Rydberg blockade on a king's graph with vacancies (23 atoms), at detuning Δ = 0.5

23 atoms sit on a square grid of spacing 1 (dots are empty):
  1  2  3  4  .
  5  6  7  8  9
 10 11 12 13 14
 15 16 17 18  .
 19 20 21 22 23
A radius of 1.6 blockades 64 pairs. No such pair may be doubly excited. In units of half the Rabi frequency, H = −Σ σˣᵢ − Δk on the allowed configurations, where k counts excited atoms and Δ = 0.5. Bound the lowest energy E₀.

Bounds, including those on Hψ/ψ, ⟨k⟩ and the cliques' levels, are rounded outwards (lower ones down, upper ones up). Widths come from the printed bounds.

Keeping the blockade only inside the cliques {1,2,5,6}, {3,4,7,8}, {9,13,14}, {10,11,15,16}, {12}, {17,18,21,22}, {19,20}, {23} enlarges the space, which can only lower the energy. Each clique is then a superatom whose drive grows as √size, with lowest level −(0.5 + √(0.25 + 4×4))/2 > −2.266, −(0.5 + √(0.25 + 4×3))/2 = −2, −(0.5 + √(0.25 + 4×2))/2 > −1.687 and −(0.5 + √(0.25 + 4×1))/2 > −1.281, so E₀ ≥ −4×2.266 − 2 − 1.687 − 2×1.281 = −15.313.

Off-diagonal elements are ≤ 0, so E₀ ≥ min Hψ/ψ for any ψ > 0 (Barta). The N(k) configurations with k excitations leave at most F(k) atoms free to be excited. Take ψ = 0.68ᵏ. Then Hψ/ψ (last column) is lowest for an excited set that leaves the most free:
k | N | such a set | its free atoms | F | −k/0.68 − 0.5k − 0.68F ≥
0 | 1 | {} | {1…23} | 23 | −15.64
1 | 23 | {23} | {1…17,19,20,21} | 20 | −15.58
2 | 189 | {1,23} | {3,4,7…17,19,20,21} | 16 | −14.83
3 | 704 | {19,21,23} | {1…14} | 14 | −15.44
4 | 1245 | {1,10,19,23} | {3,4,7,8,9,12,13,14,17,21} | 10 | −14.69
5 | 1025 | {1,10,19,21,23} | {3,4,7,8,9,12,13,14} | 8 | −15.3
6 | 401 | {1,3,10,19,21,23} | {9,12,13,14} | 4 | −14.55
7 | 70 | {1,3,10,12,19,21,23} | {9,14} | 2 | −15.16
8 | 4 | {1,3,9,10,12,19,21,23} | {} | 0 | −15.77
So this ψ gives E₀ ≥ −15.77. From above, ψ = 0.6ᵏ weights the rows by N×0.36ᵏ ≈ 1, 8.28, 24.5, 32.8, 20.9, 6.20, 0.873, 0.0549, 0.00113. The unrounded weights give ⟨k⟩ ≥ 2.916, so E₀ ≤ −(0.5 + 2/0.6)⟨k⟩ ≤ −11.17.

Now let ψ be any function of k. Barta gives E₀ ≥ −15.01 if every ratio r(k) = ψ(k+1)/ψ(k) has F(k)r(k) ≤ 15.01 − 0.5k − k/r(k−1). Rounding each down:
  r(0) = 15.01/23 → 0.652
  r(1) = (15.01 − 0.5 − 1/0.652)/20 → 0.648
  r(2) = (15.01 − 1 − 2/0.648)/16 → 0.682
  r(3) = (15.01 − 1.5 − 3/0.682)/14 → 0.65
  r(4) = (15.01 − 2 − 4/0.65)/10 → 0.685
  r(5) = (15.01 − 2.5 − 5/0.685)/8 → 0.651
  r(6) = (15.01 − 3 − 6/0.651)/4 → 0.698
  r(7) = (15.01 − 3.5 − 7/0.698)/2 → 0.74
and finally 15.01 − 4 − 8/0.74 ≈ 0.20 ≥ 0. This is a tridiagonal eigenproblem with squared off-diagonals (k+1)F(k) = 23, 40, 48, 56, 50, 48, 28, 16. Rayleigh's upper bound replaces F(k) by its mean (k+1)N(k+1)/N(k), giving 23, 2²×189/23 ≈ 32.9, 3²×704/189 ≈ 33.5, 4²×1245/704 ≈ 28.3, 5²×1025/1245 ≈ 20.6, 6²×401/1025 ≈ 14.1, 7²×70/401 ≈ 8.55, 8²×4/70 ≈ 3.66.

Barta's and Rayleigh's bounds, each optimized separately, with parameters counted after symmetry and widths relative to the 7.9265 that driving provably gains below −4:
  ψ(k), from the two tridiagonal eigenvalues (8 parameters): [−15.0031, −11.2466], 47%
  a factor per excited atom (23 parameters, 0.1 s): [−13.9009, −11.8678], 26%
  × a function of k (30 parameters, 0.1 s): [−13.1389, −11.8827], 16%
  × a factor per free atom (50 parameters, 0.5 s): [−12.2236, −11.9211], 3.8%
  eigenvector (all 3662 configurations): [−11.9266, −11.9265]

Elsewhere ψ(k) gives [−4.92, −4.42] at Δ = −4, [−13.00, −9.88] at Δ = 0, [−22.62, −18.15] at Δ = 2 and [−160.80, −160.18] at Δ = 20. For large Δ the ends approach −8Δ − 16/Δ and −8Δ − 3.66/Δ.